When does the finite-range well −r² ln r first bind in two dimensions, |m| = 1? Pointwise and averaged bounds

Take H = −∇² − g v(r) (ħ = 1, mass ½) in the continuum in two dimensions, with v(r) = −r² ln r for r < 1 and v = 0 beyond. Bound states with |m| = 1 appear at g = g₁, g₂, …. Write the radial function at zero energy as r f, and bound g₁ by iterating from f₀ = 1. Compare the start 1 − 2r/3, and the case of |m| = 2.

Bounds are rounded outwards (lower ones down, upper ones up), and Temple's parameter ρ is rounded down. Errors and gaps come from the printed numbers.

Let h = Gf be the bounded solution of −h″ − 3h′/r = v f on r ≤ 1 with h′(1) = −2h(1), which joins on to the radial function 1/r outside. G has a positive kernel and eigenvalues 1/gⱼ, so g₁ lies between the extremes of f/Gf for any positive f (Collatz–Wielandt). Put fₙ₊₁ = Gfₙ.

v f₀ = −r² ln(r)
f₁ = 1/32 − 5r⁴/288 + r⁴ ln(r)/24
f₀/f₁ has its minimum 1/(1/32) = 32 at r = 0, and has its maximum 1/(1/72) = 72 at r = 1.
v f₁ = −r² ln(r)/32 + 5r⁶ ln(r)/288 − r⁶ ln²(r)/24
f₂ = 7/9216 − 5r⁴/9216 + r⁴ ln(r)/768 + 17r⁸/192000 − 13r⁸ ln(r)/28800 + r⁸ ln²(r)/1920
f₁/f₂ has its minimum (1/32)/(7/9216) = 288/7 ≈ 41.143 at r = 0, and has its maximum (1/72)/(11/36000) = 500/11 ≈ 45.455 at r = 1. Then f₃ and f₄ are found in the same way, but not written out.

G is symmetric, so aᵢ₊ⱼ = ∫₀¹ r³ v fᵢ fⱼ dr depends only on i + j, and each aₖ/aₖ₊₁ is a Rayleigh quotient above g₁.
a₀ = 1/36 ≈ 0.02777778
a₁ = 1/1152 − 1/5760 − 1/12000 = 11/18000 ≈ 0.0006111111, a₀/a₁ = 500/11 ≈ 45.45455
a₂ = 7/331776 − 1/184320 − 1/384000 + 17/37632000 + 13/39513600 + 1/12293120 = 86699/6223392000 ≈ 0.00001393115, a₁/a₂ = 3803184/86699 ≈ 43.86653
a₃ ≈ 3.1910467×10⁻⁷, a₂/a₃ ≈ 43.65699
a₄ ≈ 7.3146978×10⁻⁹, a₃/a₄ ≈ 43.62513

Temple's inequality needs a number ρ ≤ g₂. Here Tr G = ∫₀¹ r v dr/2 = 1/32 = 0.03125, so g₁ ≤ a₁/a₂ ≤ 43.87 gives g₂ ≥ 1/(1/32 − 1/43.87) ≥ 118. With ρ = 118, g₁ ≥ (ρaₖ₊₁ − aₖ)/(ρaₖ₊₂ − aₖ₊₁) if the numerator is positive, and k = 0 gives about 0.0443333/0.00103276. The row for fₙ gives the extremes of fₙ₋₁/fₙ, and then Temple's lower and Rayleigh's upper bound from the unrounded moments up to a₂ₙ, each pair with its relative gap.

iterate | least ratio | greatest | gap/g₁ | Temple | Rayleigh | gap/g₁
f₁ | 32.0 | 72.0 | 92% | 42.92 | 43.87 | 2.2%
f₂ | 41.1 | 45.5 | 10% | 43.606 | 43.6252 | 0.044%
f₃ | 43.16 | 43.87 | 1.6% | 43.61879 | 43.61928 | 0.0011%
f₄ | 43.540 | 43.657 | 0.27% | 43.6191053 | 43.6191178 | 0.000029%

A validated node count gives 43.61911366 < g₁ < 43.61911367, and g₂ ≈ 268.9. Measured from the middle of that interval, the last step divided the least ratio's error by 5.8 and Rayleigh's by 40. Knowing g₂ ≥ 268 would raise Temple's bound at f₂ to 43.61894, and cut its error from 0.030% to 0.00040%.

Starting instead from f₀ = 1 − 2r/3:
v f₀ = −r² ln(r) + 2r³ ln(r)/3
f₁ = 43/2400 − 5r⁴/288 + r⁴ ln(r)/24 + 8r⁵/1225 − 2r⁵ ln(r)/105
f₀/f₁ has an interior minimum just above 42.3 at r ≈ 0.58, and has its maximum 1/(43/2400) = 2400/43 ≈ 55.814 at r = 0.
v f₁ = −43r² ln(r)/2400 + 5r⁶ ln(r)/288 − r⁶ ln²(r)/24 − 8r⁷ ln(r)/1225 + 2r⁷ ln²(r)/105
f₂ = 44917/109734912 − 43r⁴/138240 + 43r⁴ ln(r)/57600 + 17r⁸/192000 − 13r⁸ ln(r)/28800 + r⁸ ln²(r)/1920 − 17932r⁹/713169765 + 5176r⁹ ln(r)/36018675 − 2r⁹ ln²(r)/10395
f₁/f₂ has an interior minimum just above 43.49 at r ≈ 0.53, and has its maximum (25/3528)/(1138727/7043652000) = 49912500/1138727 ≈ 43.832 at r = 1.
a₀ = 1/36 − 4/147 + 1/144 = 53/7056 ≈ 0.007511338
a₁ ≈ 0.00017203175, a₀/a₁ = 238082625/5452793 ≈ 43.66251
a₂ ≈ 3.9436552×10⁻⁶, a₁/a₂ ≈ 43.62241
So a₁/a₂ gives g₁ ≤ 43.6225, an error of 0.0078% instead of 0.58%, and f₁/f₂ lies between 43.49 and 43.84, a gap of 0.80% instead of 10%.

For |m| = 2, the radial function is r²f, −h″ − 5h′/r = v f with h′(1) = −4h(1), and aᵢ₊ⱼ = ∫₀¹ r⁵ v fᵢ fⱼ dr. From f₀ = 1:
v f₀ = −r² ln(r)
f₁ = 1/64 − 3r⁴/256 + r⁴ ln(r)/32
f₀/f₁ has its minimum 1/(1/64) = 64 at r = 0, and has its maximum 1/(1/256) = 256 at r = 1.
v f₁ = −r² ln(r)/64 + 3r⁶ ln(r)/256 − r⁶ ln²(r)/32
f₂ = 11/65536 − 3r⁴/16384 + r⁴ ln(r)/2048 + 83r⁸/1769472 − 19r⁸ ln(r)/73728 + r⁸ ln²(r)/3072
f₁/f₂ has its minimum (1/64)/(11/65536) = 1024/11 ≈ 93.091 at r = 0, and has its maximum (1/256)/(7/221184) = 864/7 ≈ 123.43 at r = 1.
a₀ = 1/64 = 0.015625
a₁ = 1/4096 − 1/12288 − 1/27648 = 7/55296 ≈ 0.0001265914, a₀/a₁ = 864/7 ≈ 123.4286
a₂ = 11/4194304 − 1/786432 − 1/1769472 + 83/452984832 + 19/150994944 + 1/33554432 = 1019/905969664 ≈ 1.124762×10⁻⁶, a₁/a₂ = 114688/1019 ≈ 112.5496
a₃ ≈ 1.019397×10⁻⁸, a₂/a₃ = 101900000/923543 ≈ 110.3360
a₄ ≈ 9.284768×10⁻¹¹, a₃/a₄ ≈ 109.7924
Tr G = 1/64 = 0.015625 and g₁ ≤ a₁/a₂ ≤ 112.6 allow ρ = 148. Temple's quotient at f₂ is about (3.83946×10⁻⁷)/(3.54748×10⁻⁹), so the moments give 108.2 ≤ g₁ ≤ 109.80, while f₁/f₂ lies between 93 and 124. These gaps are 1.5% and 28% of the node count's g₁ ≈ 109.6.